Frustrating spins 1 on a pair of butterflies sharing a body site

All 7 sites have spin s = 1. H = Σ J Sᵢ·Sⱼ over 10 bonds:
J = 2 on 1–2, 2–3
J = 1 on 2–4, 2–5, 2–6, 2–7
J = x on 1–4, 1–5, 3–6, 3–7
As x rises from 0, bound the first point x* at which the ground state's total spin changes.

Bounds are rounded outwards (lower ones down, upper ones up), and the intercepts and slopes of the states' lines are rounded up. Percentages come from the printed bounds.

Write H = A + xB. For x ≤ 0, Lieb–Mattis applies to the sublattices {1,3…7} and {2}, of spins 6×1 = 6 and 1, so S = 5. Let E be the lowest energy with S = 5, and F that of the other 7 sectors. Certified diagonalization (<0.1 s) gives, at x = 0:
S | multiplets | energy ≥ | slope ⟨B⟩ ≤
1 | 91 | −6.001 | 0.000
2 | 105 | −6.796 | 0.960
3 | 84 | −7.663 | 1.946
4 | 49 | −8.568 | 2.940
5 | 21 | −9.497 | 3.939
6 | 6 | −1.532 | 3.927
7 | 1 | 7.999 | 4.001
The one sector left out has energy ≥ −5.001.

Split B into solvable pieces, with S(…) summing spins:
  S₁·S(4,5) ≥ −1×(2 + 1) = −3; likewise S₃·S(6,7)
So B ≥ −2×3 = −6. By Weyl, F ≥ −8.568 − 6x while E's state at x = 0 gives E ≤ −9.496 + 3.939x, so x* ≥ 0.928/9.939 ≥ 0.0933.

E and F are concave, so they lie above their chords and below their states' lines ⟨A⟩ + x⟨B⟩. The spin holds while one of E's lines is under F's chords, and has changed once one of F's lines is under E's chords. A coarse scan first finds the spin changed at x = 1, so start there.
x = 1: E ≥ −5.596 with line −9.436 + 3.841x, and F ≥ −8.71 (S = 1) with line −4.429 − 4.28x.
  −9.496 + 3.939x minus F's chord is −0.928 at 0 and 3.153 at 1, so x* ≥ 1×0.928/4.081 ≥ 0.22.
  −4.429 − 4.28x minus E's chord is 5.068 at 0 and −3.113 at 1, so x* ≤ 1×5.068/8.181 ≤ 0.62.
x = 0.5: E ≥ −7.535 with line −9.487 + 3.907x, and F ≥ −7.531 (S = 4) with line −7.922 + 0.785x.
  [0, 0.5] is safe: at worst, at 0.5, −7.533 < −7.531.
  −9.487 + 3.907x minus F's chord is −0.0025 at 0.5 and 3.13 at 1, so x* ≥ 0.5 + 0.5×0.0025/3.1325 ≥ 0.5003.
  −7.922 + 0.785x minus E's chord is 0.0055 at 0.5 and −1.541 at 1, so x* ≤ 0.5 + 0.5×0.0055/1.5465 ≤ 0.5018.

So 0.5003 ≤ x* ≤ 0.5018. The width is 0.30% of the lower end, and Weyl's bound reached 19% of that end. Classical spins start to cant near 0.500. Further diagonalization finds a ground state with S = 4 at x = 0.503; S = 1 at x = 1, 1.5, 2, 3, 5 and 10.